The low levels of Li₄H₅¹⁶⁺ as a piece of the square lattice

Nuclei 1–9, of charges 1, 3, 3, 1, 1, 3, 1, 1, 3, are fixed in the xy plane at (0,1), (1,0), (1,1), (1,2), (2,0), (2,2), (2,3), (3,1) and (3,2), in units of 0.8. An electron in ℝ³, at distances r₁, …, r₉ from them, has H = −½Δ − 1/r₁ − 3/r₂ − 3/r₃ − 1/r₄ − 1/r₅ − 3/r₆ − 1/r₇ − 1/r₈ − 3/r₉ in atomic units. Which levels lie below −11.045, and in what order?

Bounds are rounded outwards (lower ones down, upper ones up). Gaps come from the printed bounds.

The point group C₂v makes the sites within {1,7}, {2,9}, {3,6} and {5,8} equivalent. Its 4 symmetry sectors are named here by a function that belongs to each, about the centroid, (s) being the invariant one. The second level of (s) is called 2(s). One s orbital on each of the 9 sites spans 5×(s) and 4×(x+y), and the 27 p orbitals span 9×(s), 5×(z), 9×(x+y) and 4×(z(x+y)).

The table gives the distances Rᵢⱼ and, from their unrounded values, the potential of the other charges Zⱼ and ⟨H⟩ (rounded up) in each nucleus's own 1s orbital.
site | to 1,7 | to 2,9 | to 3,6 | to 4 | to 5,8 | Σ Zⱼ/Rᵢⱼ | 1s energy
1 | 2.26 | 1.13, 2.53 | 0.8, 1.79 | 1.13 | 1.79, 2.4 | 11.6 | −9.69
2 | 1.13, 2.53 | 2.26 | 0.8, 1.79 | 1.6 | 0.8, 1.79 | 10.5 | −14.8
3 | 0.8, 1.79 | 0.8, 1.79 | 1.13 | 0.8 | 1.13, 1.6 | 12.6 | −16.9
4 | 1.13 (×2) | 1.6 (×2) | 0.8 (×2) | – | 1.79 (×2) | 14.1 | −11.0
5 | 1.79, 2.4 | 0.8, 1.79 | 1.13, 1.6 | 1.79 | 1.13 | 12.4 | −10.2

By Birman–Schwinger, the levels below −(4.7)²/2 are as many as the eigenvalues above 4.7 of Σ ZᵢPᵢₙ/n, where Zᵢ is site i's charge and Pᵢₙ projects on its shell n of Sturmians (hydrogen orbitals with exponent 4.7) in the inner product of −½Δ + 11.045. Past shell N, replacing 1/n by 0 can only lower that count, and by 1/(N+1) only raise it. The larger count is finite once 17/(N+1) < 4.7, from N = 3 on. Interval arithmetic gives these numbers of levels in each sector, and of states in all:
N | (s) | (z) | (x+y) | others | states | time
2 | ≥0 | ≥0 | ≥0 | ≥0 | ≥0 | 6 ms
3 | 1–11 | 0–3 | 0–9 | 0–2 | 1–25 | 40 ms
4 | 1–5 | 0–1 | 1–4 | 0–1 | 2–11 | 60 ms
6 | 3–4 | 1 | 2 | 0 | 6–7 | 0.2 s
8 | 3 | 1 | 2 | 0 | 6 | 0.6 s
So exactly 6 states, not counting spin, lie below −11.045.

Moving the exponent from 4.7 until a count changes encloses each level E.
level | N=4 (0.3 s) | N=6 (0.4 s) | N=10 (4.2 s) | functions | last gap/(−E)
1(s) | [−19.7, −14.6] | [−18.2, −16.7] | [−17.82, −17.61] | 1005 | 1%
2(s) | [−17.8, −10.2] | [−15.3, −12.7] | [−14.43, −14.01] | 1005 | 3%
3(s) | [−13.4, −9.0] | [−12.6, −11.2] | [−12.328, −12.234] | 1005 | 0.8%
1(z) | [−12.3, −9.0] | [−11.57, −11.08] | [−11.490, −11.461] | 755 | 0.3%
1(x+y) | [−19.4, −12.5] | [−17.4, −15.2] | [−16.91, −16.62] | 975 | 2%
2(x+y) | [−17.5, −8.2] | [−14.7, −11.1] | [−13.58, −13.00] | 975 | 4%
Of 11 pairs of levels in different sectors, these columns order 2, 5 and 11. N = 10 proves 1(s) < 1(x+y) < 2(s) < 2(x+y) < 3(s) < 1(z).

The first excitation, to 1(x+y), costs between 0.700 and 1.20.

With all lengths times 0.5, N = 10 gives 1(s) in [−29.939, −29.870], 1(x+y) in [−25.73, −25.60], 2(s) in [−20.767, −20.683], 2(x+y) in [−16.44, −16.28], 3(s) in [−17.43, −17.32] and 1(z) in [−17.613, −17.601]. So on the way 2(x+y) crosses 3(s), 2(x+y) crosses 1(z) and 3(s) crosses 1(z).